Young-diagram inequalities for an SU(3) strip with two sites, one triangle and two squares per cell

For each n ∈ ℤ, the sites aₙ and bₙ have three states (colours), P swaps two sites, and

H = Σₙ [2 [P(aₙ, aₙ₊₁) + P(aₙ, bₙ₊₁) + P(bₙ, aₙ₊₂)] + P(aₙ, aₙ₊₂)].

Bound the ground-state energy per cell, e, in exact rationals.

Bounds are rounded outwards (lower ones down, upper ones up). The gap and percentages come from the printed bounds.

Averaged over n, let x = ⟨P(aₙ, aₙ₊₁)⟩, y = ⟨P(aₙ, bₙ₊₁) + P(bₙ, aₙ₊₂)⟩/2 and z = ⟨P(aₙ, aₙ₊₂)⟩, so that e = 2x + 4y + z. A block here is two groups of sites, with one coupling inside each and one between them. The sum P(A) of all swaps in a group equals Σ(column − row) over the boxes of its Young diagram, which has at most three rows and is written by row lengths. The swaps across are P(A; B) = P(A ∪ B) − P(A) − P(B), and α⊗β → γ gives the diagrams of A, B and A ∪ B. A block's lowest level, averaged over its images under the lattice's symmetries, is a linear inequality on the means, and a linear program combines these.

Single bonds give x ≥ −1, y ≥ −1 and z ≥ −1, so e ≥ −2 − 4 − 1 = −7. Such blocks of three gain nothing in x, y and z alone.

Blocks of four sites:
- P(b₁, a₂, b₄; a₃) is least for [21]⊗[1] → [211], at −2 − 0 = −2, so x + 2y ≥ −2 (the last optimum had −3).
- P(a₁, a₄; a₂, b₂) is least for [11]⊗[2] → [211], at −2 + 1 − 1 = −2, tied with [2]⊗[11] → [211] and [2]⊗[2] → [22], so x + 2y + z ≥ −2 (was −4).
Then e = (x + 2y) + (x + 2y + z) ≥ −2 − 2 = −4. An optimal point is x = −2/3, y = −2/3, z = 0. Such blocks of five or six gain nothing in x, y and z alone.

Bring in the uncoupled p = ⟨P(aₙ, bₙ) + P(bₙ, aₙ₊₁)⟩/2 and q = ⟨P(aₙ, aₙ₊₃)⟩, which must cancel in the end:
- P(b₁, a₂, a₄, b₄; a₃) is least for [22]⊗[1] → [221], at −2 − 0 = −2, tied with [31]⊗[1] → [311], so x + y ≥ −1 (was −4/3).
- 3P(a₂, b₂, a₃; a₁, a₄) + P(a₂, b₂, a₃) + 3P(a₁, a₄) is least for [21]⊗[11] → [221], at 3(−2 − 0 + 1) + 0 + 3×(−1) = −6, tied with [21]⊗[2] → [221] and [3]⊗[11] → [311], so 7x + 6y + 6z + 2p + 3q ≥ −6.
- −2P(a₁, a₂; b₁) + P(a₁, a₂) is least for [11]⊗[1] → [21], at −2(0 + 1) + (−1) = −3, tied with [2]⊗[1] → [3], so x − 4p ≥ −3.
- 2P(a₁, a₄; b₂) − P(a₁, a₄) is least for [11]⊗[1] → [111], at 2(−3 + 1) − (−1) = −3, tied with [2]⊗[1] → [21], so 4y − q ≥ −3.
Then e = (1/2)(x + y) + (1/4)(x + 2y) + (1/6)(7x + 6y + 6z + 2p + 3q) + (1/12)(x − 4p) + (1/2)(4y − q) ≥ −1/2 − 1/2 − 1 − 1/4 − 3/2 = −15/4 = −3.75. An optimal point is x = 0, y = −1, z = 1/4, p = 3/4, q = −1.

All two-group blocks of up to six among nine consecutive sites (ordered a₁, b₁, a₂, …), with 12 unknowns, stay at −15/4. The uncoupled p and q were picked with hindsight, by trying subsets of the means in this program's certificate.

From above, take products of antisymmetrized blocks. A swap is −1 inside one, and between blocks its mean is the chance of equal colours. Periods of 1, 2, 3 and 4 cells were searched.
- Single sites, repeated every three cells: give colour 1 to a₁, b₁, b₃, colour 2 to a₂, b₂ and colour 3 to a₃. Then x = 0, y = 0 and z = 0, so e ≤ 0.
- Pairs, repeated every four cells: antisymmetrize a₁b₂ in colours {1, 2}, a₂b₃ in colours {2, 3}, a₃b₄ in colours {1, 2} and a₄b₅ in colours {1, 3}. Then x = 1/4, y = (−4×1 + 4×1/4)/8 = −3/8 and z = (2×1/2 + 2×1/4)/4 = 3/8, so e ≤ −5/8 = −0.625.
- Up to three sites, repeated every four cells: antisymmetrize a₁a₂b₃ in a singlet, b₁a₃b₄ in a singlet and b₂a₄ in colours {1, 2}. Then x = (−1 + 3×1/3)/4 = 0, y = (4×1/3 − 4×1)/8 = −1/3 and z = 1/3, so e ≤ −1.

Numerically, weighted clusters of 9 sites certify e ≥ −3.266 (1 s), and a matrix-product state of bond dimension 32 certifies e ≤ −2.144 (5 s). The gap between the rational bounds −15/4 and −1 is 2.75, about 61% of the best upper bound's depth below the infinite-temperature energy of 7/3.

The matrix-product state has x = −0.231, y = −0.458, z = 0.148, p = 0.504 and q = 0.413 (uncertified).

With coupling J on the z bonds, e = 2x + 4y + Jz. Keep to coupled pairs. Other blocks then matter too:
- P(a₁, b₁, a₂, b₄, a₅; a₃) is least for [32]⊗[1] → [321], at 0 − 2 = −2, tied with [41]⊗[1] → [411], so x + 2y + 2z ≥ −2.

J | optimal x, y, z | e ≥
0 to 4 | 0, −1, 0 | −4
4 to 8 | 0, 0, −1 | −J